Solvable potentials from below for a Coulomb-plus-linear potential in five dimensions

(a) A particle in five dimensions has H = −∇² + V with V = r − 1/r (ħ²/2m = 1). E₀ < E₁ < … are its levels with angular momentum ℓ = 2. Bound the first levels from below, each by its own solvable potential, and enclose the spacing E₁ − E₀.
(b) As in (a), with V = r − 10/r.
(c) As in (a), with V = r − 16/r.

Bounds are rounded outwards (lower ones down, upper ones up). Percentages and bounds on E₁ − E₀ come from the rounded numbers as printed.

(a) Writing ψ = r²Yf(r), with Y a spherical harmonic, makes f a radial function in 9 dimensions, with ∇²f = f″ + 8f′/r and weight r⁸.

By the min–max principle, V ≥ V₀ + C everywhere puts each level at least C above the matching level of V₀. The best V₀ can differ for each n.

Level n = 0. The Coulomb potential V₀ = −32/(3r) has levels eₙ = −256/(9(n + 4)²). Since
  r(V − V₀ − 31/5) = r² − 31r/5 + 29/3 = (r − 31/10)² + 17/300 ≥ 0
min–max gives E₀ ≥ −16/9 + 31/5 = 199/45.

Level n = 1. The Coulomb potential V₀ = −16/r has levels eₙ = −64/(n + 4)². Since
  r(V − V₀ − 240/31) = r² − 240r/31 + 15 = (r − 120/31)² + 15/961 ≥ 0
min–max gives E₁ ≥ −64/25 + 240/31 = 4016/775.

Level n = 2. The Coulomb potential V₀ = −16/r has levels eₙ = −64/(n + 4)². Since
  r(V − V₀ − 23/3) = r² − 23r/3 + 15 = (r − 23/6)² + 11/36 ≥ 0
min–max gives E₂ ≥ −16/9 + 23/3 = 53/9.

Upper bounds. The eigenvalues of H on any two-dimensional subspace, its Ritz values, lie above E₀ and E₁ in turn. Take φ = r^(5/2) e^(−2r) and the orthogonal χ = (r − 7/2)φ. Matrix elements are taken as (g, Hh) = ∫(g′h′ + Vgh). Averaging over the normalized φ², ⟨rⁿ⁺¹⟩/⟨rⁿ⟩ = (n + 14)/4, so ⟨1/r²⟩ = 4/39, ⟨1/r⟩ = 4/13, ⟨r⟩ = 7/2, ⟨r²⟩ = 105/8 and ⟨r³⟩ = 105/2. Then
  (φ, Hφ) = ⟨r + 4 − 11/r + 25/(4r²)⟩ = 7/2 + 4 − 44/13 + 25/39 = 371/78
  (φ, Hχ) = ⟨r² + r/2 − 27 + 189/(4r) − 175/(8r²)⟩ = 105/8 + 7/4 − 27 + 189/13 − 175/78 = 53/312
  (χ, Hχ) = ⟨r³ − 3r² − 123r/4 + 609/4 − 196/r + 1225/(16r²)⟩ = 105/2 − 315/8 − 861/8 + 609/4 − 784/13 + 1225/156 = 413/78
  ‖χ‖² = ⟨r² − 7r + 49/4⟩ = 105/8 − 49/2 + 49/4 = 7/8
The Ritz values solve (E − 371/78)(E − 236/39) = 2809/85176, so E₀ ≤ 281/52 − √((101/156)² + 2809/85176) < 4.74 and E₁ ≤ 281/52 + √((101/156)² + 2809/85176) < 6.08.

So 4.42 ≤ E₀ ≤ 4.74 and 5.18 ≤ E₁ ≤ 6.08, which gives 0.44 ≤ E₁ − E₀ ≤ 1.66. Numerically (not certified) the levels are 4.727, 6.047 and 7.247, so the lower bounds 4.42, 5.18 and 5.88 miss by 23%, 66% and 104% of the first spacing.

(b) Level n = 0. The Coulomb potential V₀ = −14/r has levels eₙ = −49/(n + 4)². Since
  r(V − V₀ − 4) = r² − 4r + 4 = (r − 2)² ≥ 0
min–max gives E₀ ≥ −49/16 + 4 = 15/16.

Level n = 1. The Coulomb potential V₀ = −16/r has levels eₙ = −64/(n + 4)². Since
  r(V − V₀ − 39/8) = r² − 39r/8 + 6 = (r − 39/16)² + 15/256 ≥ 0
min–max gives E₁ ≥ −64/25 + 39/8 = 463/200.

Level n = 2. The Coulomb potential V₀ = −24/r has levels eₙ = −144/(n + 4)². Since
  r(V − V₀ − 37/5) = r² − 37r/5 + 14 = (r − 37/10)² + 31/100 ≥ 0
min–max gives E₂ ≥ −4 + 37/5 = 17/5.

Upper bounds. Take φ = r² e^(−5r/2) and the orthogonal χ = (r − 13/5)φ. Averaging over the normalized φ², ⟨rⁿ⁺¹⟩/⟨rⁿ⟩ = (n + 13)/5, so ⟨1/r²⟩ = 25/132, ⟨1/r⟩ = 5/12, ⟨r⟩ = 13/5, ⟨r²⟩ = 182/25 and ⟨r³⟩ = 546/25. Then
  (φ, Hφ) = ⟨r + 25/4 − 20/r + 4/r²⟩ = 13/5 + 25/4 − 25/3 + 25/33 = 841/660
  (φ, Hχ) = ⟨r² + 73r/20 − 155/4 + 58/r − 52/(5r²)⟩ = 182/25 + 949/100 − 155/4 + 145/6 − 65/33 = 179/825
  (χ, Hχ) = ⟨r³ + 21r²/20 − 2537r/50 + 673/4 − 832/(5r) + 676/(25r²)⟩ = 546/25 + 1911/250 − 32981/250 + 673/4 − 208/3 + 169/33 = 5273/3300
  ‖χ‖² = ⟨r² − 26r/5 + 169/25⟩ = 182/25 − 338/25 + 169/25 = 13/25
The Ritz values solve (E − 841/660)(E − 5273/1716) = 32041/353925, so E₀ ≤ 18649/8580 − √((643/715)² + 32041/353925) < 1.23 and E₁ ≤ 18649/8580 + √((643/715)² + 32041/353925) < 3.13.

So 0.93 ≤ E₀ ≤ 1.23 and 2.31 ≤ E₁ ≤ 3.13, which gives 1.08 ≤ E₁ − E₀ ≤ 2.20. Numerically (not certified) the levels are 1.195, 3.092 and 4.658, so the lower bounds 0.93, 2.31 and 3.40 miss by 14%, 41% and 66% of the first spacing.

(c) Level n = 0. The Coulomb potential V₀ = −56/(3r) has levels eₙ = −784/(9(n + 4)²). Since
  r(V − V₀ − 13/4) = r² − 13r/4 + 8/3 = (r − 13/8)² + 5/192 ≥ 0
min–max gives E₀ ≥ −49/9 + 13/4 = −79/36.

Level n = 1. The Coulomb potential V₀ = −20/r has levels eₙ = −100/(n + 4)². Since
  r(V − V₀ − 4) = r² − 4r + 4 = (r − 2)² ≥ 0
min–max gives E₁ ≥ −4 + 4 = 0.

Level n = 2. The Coulomb potential V₀ = −24/r has levels eₙ = −144/(n + 4)². Since
  r(V − V₀ − 45/8) = r² − 45r/8 + 8 = (r − 45/16)² + 23/256 ≥ 0
min–max gives E₂ ≥ −4 + 45/8 = 13/8.

Upper bounds. Take φ = r e^(−5r/2) and the orthogonal χ = (r − 11/5)φ. Averaging over the normalized φ², ⟨rⁿ⁺¹⟩/⟨rⁿ⟩ = (n + 11)/5, so ⟨1/r²⟩ = 5/18, ⟨1/r⟩ = 1/2, ⟨r⟩ = 11/5, ⟨r²⟩ = 132/25 and ⟨r³⟩ = 1716/125. Then
  (φ, Hφ) = ⟨r + 25/4 − 21/r + 1/r²⟩ = 11/5 + 25/4 − 21/2 + 5/18 = −319/180
  (φ, Hχ) = ⟨r² + 81r/20 − 149/4 + 241/(5r) − 11/(5r²)⟩ = 132/25 + 891/100 − 149/4 + 241/10 − 11/18 = 193/450
  (χ, Hχ) = ⟨r³ + 37r²/20 − 2433r/50 + 2753/20 − 2761/(25r) + 121/(25r²)⟩ = 1716/125 + 1221/125 − 26763/250 + 2753/20 − 2761/50 + 121/90 = 983/4500
  ‖χ‖² = ⟨r² − 22r/5 + 121/25⟩ = 132/25 − 242/25 + 121/25 = 11/25
The Ritz values solve (E + 319/180)(E − 983/1980) = 37249/89100, so E₀ ≤ −421/660 − √((1123/990)² + 37249/89100) < −1.94 and E₁ ≤ −421/660 + √((1123/990)² + 37249/89100) < 0.67.

So −2.20 ≤ E₀ ≤ −1.94 and 0.00 ≤ E₁ ≤ 0.67, which gives 1.94 ≤ E₁ − E₀ ≤ 2.87. Numerically (not certified) the levels are −1.979, 0.648 and 2.621, so the lower bounds −2.20, 0.00 and 1.62 miss by 8.4%, 25% and 38% of the first spacing.